Free energy of the hard-core lattice gas on a three-dimensional net with coordination 6 and 7

The infinite net has sites A, B and C in each cell (x,y,z). The bonds are A–B, A–B(0,1,0), A–B(0,1,−1), A–C, A–C(0,0,−1), A–C(0,1,−1), B–C, B–C(1,0,0), B–C(0,−1,0), B–C(0,0,−1) and their translates, where a bare letter means cell 0. Each site holds n = 0 or 1 particles. The Boltzmann weight has a factor (1 − nᵢnⱼ) for each bond and (2/3)^nᵢ for each site. Z sums these weights on a box of N sites with free boundaries. Bound p = lim (ln Z)/N, which is −βf per site.

Bounds are rounded outwards (lower ones down, upper ones up). Gaps and percentages come from the printed numbers.

Give the states 0, 1 independent probabilities (3/5, 2/5) on A; (1, 0) on B and C, which breaks no exclusion. By Gibbs–Bogoliubov, p is at least any state's entropy plus its mean log weight, here 0.2243 + (2/15) ln(2/3), so p ≥ 0.1702.

Order the sites by z, then y, then x, then letter, and write the weight as a product of one factor W per site, which depends on that site and on a few earlier ones, its shield. Summing over the last site turns its W into a number R(shield), and so on backwards, so each site multiplies Z by between min R and max R. Moving a positive factor from some sites in one W to their translates in another leaves p unchanged, and can make R more even. Each site is numbered 0, and its shield 1, 2, … is the first k of its list, but always includes those before the semicolon, with which it interacts.
A: C(0,1,−1), B(0,1,−1), C(0,0,−1); C(0,−1,0), B(−1,0,0), A(0,−1,0), C(0,2,−1), B(0,2,−1), C(1,1,−1), C(1,2,−1), C(1,−1,0), C(1,0,−1)
B: A, C(0,−1,0), A(0,−1,0), C(0,0,−1); B(−1,0,0), C(1,−1,0), C(1,1,−1), C(1,0,−1), C(0,1,−1), A(1,−1,0), B(1,1,−1), C(1,2,−1)
C: B, A, B(−1,0,0); C(0,−1,0), C(0,1,−1), C(0,2,−1), B(0,2,−1), C(−1,0,0), C(−1,−1,0), C(1,1,−1), C(1,2,−1), C(−1,1,−1)
States that break an exclusion within the shield cannot occur, and are left out.

With nothing moved, only the sites that interact with site 0 matter.
A: With the exclusion already obeyed on 1–2 and 2–3, W = (1 − n₀n₁)(1 − n₀n₂)(1 − n₀n₃) · (2/3)^n₀, so R(000) = 1 + 2/3 = 5/3, and otherwise R = 1.
B: With the exclusion already obeyed on 2–3, 1–4 and 3–4, W = (1 − n₀n₁)(1 − n₀n₂)(1 − n₀n₃)(1 − n₀n₄) · (2/3)^n₀, so R(0000) = 1 + 2/3 = 5/3, and otherwise R = 1.
C: With the exclusion already obeyed on 1–2, W = (1 − n₀n₁)(1 − n₀n₂)(1 − n₀n₃) · (2/3)^n₀, so R(000) = 1 + 2/3 = 5/3, and otherwise R = 1.
Hence 1 × 1 × 1 ≤ e^(3p) ≤ 5/3 × 5/3 × 5/3, and 0.000 ≤ p ≤ 0.511.

At k = 3, move factors from 2 of A to 0 of B; 1 of A to 0 of C; 3 of A to 0 of C; 4 of B to 0 of C and 1 of C to 0 of B.
A: With the exclusion already obeyed on 1–2 and 2–3, W = (1 − n₀n₁)(1 − n₀n₂)(1 − n₀n₃) · (2/3)^n₀ · (5/3)^n₂ · (9/7)^(n₁ + n₃), so R(000) = R(010) = 1 + 2/3 = 5/3, R(001) = R(100) = 9/7, R(101) = 81/49.
B: With the exclusion already obeyed on 2–3, 1–4 and 3–4, W = (1 − n₀n₁)(1 − n₀n₂)(1 − n₀n₃)(1 − n₀n₄) · (2/3)^n₀ · (3/5)^n₀ · (4/3)^(−n₀ + n₄), so R(0000) = 1 + 3/10 = 13/10, R(0001) = R(0101) = 4/3, and otherwise R = 1.
C: With the exclusion already obeyed on 1–2, W = (1 − n₀n₁)(1 − n₀n₂)(1 − n₀n₃) · (2/3)^n₀ · (7/9)^(2n₀) · (3/4)^(n₀ − n₁), so R(000) = 1 + 49/162 = 211/162, R(001) = R(010) = R(011) = 1, R(100) = R(101) = 4/3.
Hence 9/7 × 1 × 1 ≤ e^(3p) ≤ 5/3 × 4/3 × 4/3, and 0.083 ≤ p ≤ 0.363.

At k = 4, move factors from 2 of A to 0 of B; 1 of A to 0 of C; 3 of A to 0 of C; 2 of C to 0 of A; 1 of C to 0 of B; 3 of C to 0 of B and 1,3 of A to 0,4 of C.
A: With the exclusion already obeyed on 1–2 and 2–3, W = (1 − n₀n₁)(1 − n₀n₂)(1 − n₀n₃) · (2/3)^n₀ · (8/5)^(n₁ − n₁n₃ + n₂ + n₃) · (5/6)^n₀, so R(0000) = R(0001) = 1 + 5/9 = 14/9, and otherwise R = 8/5.
B: With the exclusion already obeyed on 2–3, 1–4 and 3–4, W = (1 − n₀n₁)(1 − n₀n₂)(1 − n₀n₃)(1 − n₀n₄) · (2/3)^n₀ · (5/8)^n₀ · (5/6)^(2n₀), so R(0000) = 1 + 125/432 = 557/432, and otherwise R = 1.
C: With the exclusion already obeyed on 1–2 and 1–4, W = (1 − n₀n₁)(1 − n₀n₂)(1 − n₀n₃) · (2/3)^n₀ · (5/8)^(2n₀ − n₀n₄) · (6/5)^(n₁ + n₂ + n₃), so R(0000) = 1 + 25/96 = 121/96, R(0001) = 1 + 5/12 = 17/12, R(0110) = R(0111) = R(1010) = 36/25, and otherwise R = 6/5.
Hence 14/9 × 1 × 6/5 ≤ e^(3p) ≤ 8/5 × 557/432 × 36/25, and 0.208 ≤ p ≤ 0.363.

Next, arbitrary moved factors are optimized for each side separately, the lower one by a local search. The upper bound is then the Markov entropy decomposition, which replaces the entropy per site by that of a site given its shield. Gaps are relative to Δ ≈ 0.264, the midpoint of the best bounds.
k | shield states | p ≥ | p ≤ | gap/Δ | time
3 | 19 | 0.252 | 0.308 | 21% | 0.2 s
4 | 28 | 0.252 | 0.296 | 17% | 0.1 s
5 | 52 | 0.252 | 0.280 | 11% | 0.2 s
6 | 90 | 0.255 | 0.268 | 4.9% | 0.2 s
8 | 259 | 0.2589 | 0.2673 | 3.2% | 0.4 s
10 | 680 | 0.2605 | 0.2668 | 2.4% | 1 s
12 | 2,256 | 0.2621 | 0.2661 | 1.5% | 5 s

Adding A(0,−1,0) for A, C(1,−1,0) for B and C(0,2,−1) for C at k = 6 divides the gap by 2.2, while adding C(0,−1,0) for A and C(0,−1,0) for C at k = 4 removes 21% of it. The Bethe approximation, 0.2740, lies 3.0% of Δ above the best upper bound. At k = 8, the upper bound is 0.511 with nothing moved, 0.3077 with one-site factors, 0.2679 with pairs and 0.2673 with triples, as with all factors.

The local distribution that attains the k = 12 upper bound has, uncertified, ⟨nᵢ⟩ = 0.144, against 0.133 in the product state. With the weight (2/3)^(nᵢ) changed to w^(nᵢ), w = 5/9 gives p ≤ 0.2405 and w = 4/5 gives p ≤ 0.2932. As p is convex in ln w, with slope ⟨nᵢ⟩, chords to p ≥ 0.2621 prove 0.118 ≤ ⟨nᵢ⟩ ≤ 0.171, averaged over sites. For the entropy s = p − ⟨nᵢ⟩ ln(2/3) that means 0.309 ≤ s ≤ 0.336, out of ln 2 = 0.693.